Lower bounds from smaller clusters, for charges (−2, −1, +2, +2) of masses (10, 5, 1, 1) in a plane

Four point charges move in a continuous plane, with H = Σ pᵢ²/2mᵢ + Σᵢ<ⱼ qᵢqⱼ/rᵢⱼ and ħ = 1. Particles 1 to 4 have charges −2, −1, +2, +2 and masses 10, 5, 1, 1. E is the bottom of the spectrum, at zero total momentum, with identical particles symmetric in space. Labels such as 13 name groups of particles. Bound E by splitting H.

Bounds are rounded outwards (lower ones down, upper ones up). Gaps, and percentages of them, come from the printed numbers.

If H is split into pieces, E is at least the sum of their ground energies. An attraction −g/r with kinetic energy νk²/2, where the momentum k is conjugate to the separation, has the ground energy −2g²/ν. An isolated pair has ν = 1/mᵢ + 1/mⱼ:
attracting pairs | g | ν | energy alone
13, 14 | 4 | 1.1 | −29.09
23, 24 | 2 | 1.2 | −20/3

Drop the repulsions (12, 34) and divide each particle's kinetic energy equally among its attractions. Rounded down, the pairs get ν₁₃ = ν₁₄ = 0.55; ν₂₃ = ν₂₄ = 0.6, so E ≥ −2[2 × 16/0.55 + 2 × 4/0.6] ≥ −143.04. Better, particle 1 gives 0.5 to 13 and 0.5 to 14; 2 gives 0.5 to 23 and 0.5 to 24; 3 gives 0.72 to 13 and 0.28 to 23; 4 gives 0.72 to 14 and 0.28 to 24. Then ν₁₃ = ν₁₄ = 0.77; ν₂₃ = ν₂₄ = 0.38, and E ≥ −2[2 × 16/0.77 + 2 × 4/0.38] ≥ −125.23.

At zero total momentum p₁ can be eliminated, and any combination Σcₙpₙ with cⱼ − cᵢ = 1 (and c₁ = 0) is conjugate to the separation of i and j. A semidefinite program picks
k₁₃ = 0.213p₂ + p₃ + 0.084p₄, ν₁₃ = 0.919
k₁₄ = 0.213p₂ + 0.084p₃ + p₄, ν₁₄ = 0.919
k₂₃ = −0.444p₂ + 0.556p₃ − 0.091p₄, ν₂₃ = 0.546
k₂₄ = −0.444p₂ − 0.091p₃ + 0.556p₄, ν₂₄ = 0.546
To three decimals, Σνk² is 0.299p₂² + 1.099p₃² + 1.099p₄² + 0.199p₂·p₃ + 0.199p₂·p₄ + 0.198p₃·p₄, and twice the kinetic energy is 0.3p₂² + 1.1p₃² + 1.1p₄² + 0.2p₂·p₃ + 0.2p₂·p₄ + 0.2p₃·p₄. Unrounded, the latter minus the former is positive semidefinite. So E ≥ −2[2 × 16/0.919 + 2 × 4/0.546] ≥ −98.95.

A triple can also keep part of a repulsion. Each takes a positive part of the kinetic form, which fixes its three ν (rounded here, with their shares of the isolated values; the rest of each is spent in triples that lack that pair). Its energy is at least inf (hφ)/φ for its Hamiltonian h and any φ > 0 (Barta). Here log φ is a polynomial of 255 terms in compactified distances, and Bernstein expansions verify the infimum. With optimized shares:
134: potential −2.92/r₁₃ − 2.92/r₁₄ + 3.48/r₃₄, with ν₁₃ = 0.6820 (62%), ν₁₄ = 0.6820 (62%), ν₃₄ = 0.9880 (49%). Its pair 13 alone would have −25.00, and the triple is above −25.708.
234: potential −0.42/r₂₃ − 0.42/r₂₄ + 0.52/r₃₄, with ν₂₃ = 0.1427 (12%), ν₂₄ = 0.1427 (12%), ν₃₄ = 0.0202 (1.0%). Its pair 23 alone would have −2.472, and the triple is above −2.680.
123 (and likewise 124): potential −1.08/r₁₃ − 1.58/r₂₃ + 1/r₁₂, with ν₁₃ = 0.3964 (36%), ν₂₃ = 0.6614 (55%), ν₁₂ = 0.0629 (21%). Its pair 23 alone would have −7.549, and the triple is above −10.896, by a smaller φ of 71 terms.
So E ≥ −25.708 − 2.680 − 2 × 10.896 ≥ −50.18.

From above, 200 correlated Gaussians give E ≤ −41.48, in ball arithmetic. Relative to that energy:
pieces | E ≥ | gap | seconds
pairs, equal shares | −143.04 | 245% | –
pairs, tuned shares | −125.23 | 202% | –
pairs, mixed momenta | −98.95 | 139% | 0.03
triples | −50.18 | 21% | 180
Thus −50.18 ≤ E ≤ −41.48, from the row for triples. Triples close 85% of the gap that pairs leave.

The rest is uncertified. The triples' own trial energies add up to −47.95, so up to about 26% of their gap comes from bounding them, and the rest from the splitting. With the repulsions dropped, the best triples would give about −93.7. In the Gaussian state the repulsion is 11.1 (12) and 20.5 (34), or 55% of the pairs' gap of 57.47. Each triple's mean in that state exceeds its bound. The last column is the loss, relative to |E|, of the best splitting without that triple and its copies.
triple | mean | excess, over all copies | loss without it
134 | −23.309 | 2.399 | 42%
234 | −1.232 | 1.448 | 1.9%
123 (×2) | −8.470 | 4.852 | 38%

The relaxations' optimal ⟨1/r⟩, beside the Gaussian state's:
pairs | coupling | pairs' optimum | triples' optimum | Gaussians
12 | +2 | dropped | 5.1 | 5.55
13, 14 | −4 | 17.4 | 11 | 11.0
23, 24 | −2 | 14.7 | 8.5 | 6.60
34 | +4 | dropped | 3.5 | 5.13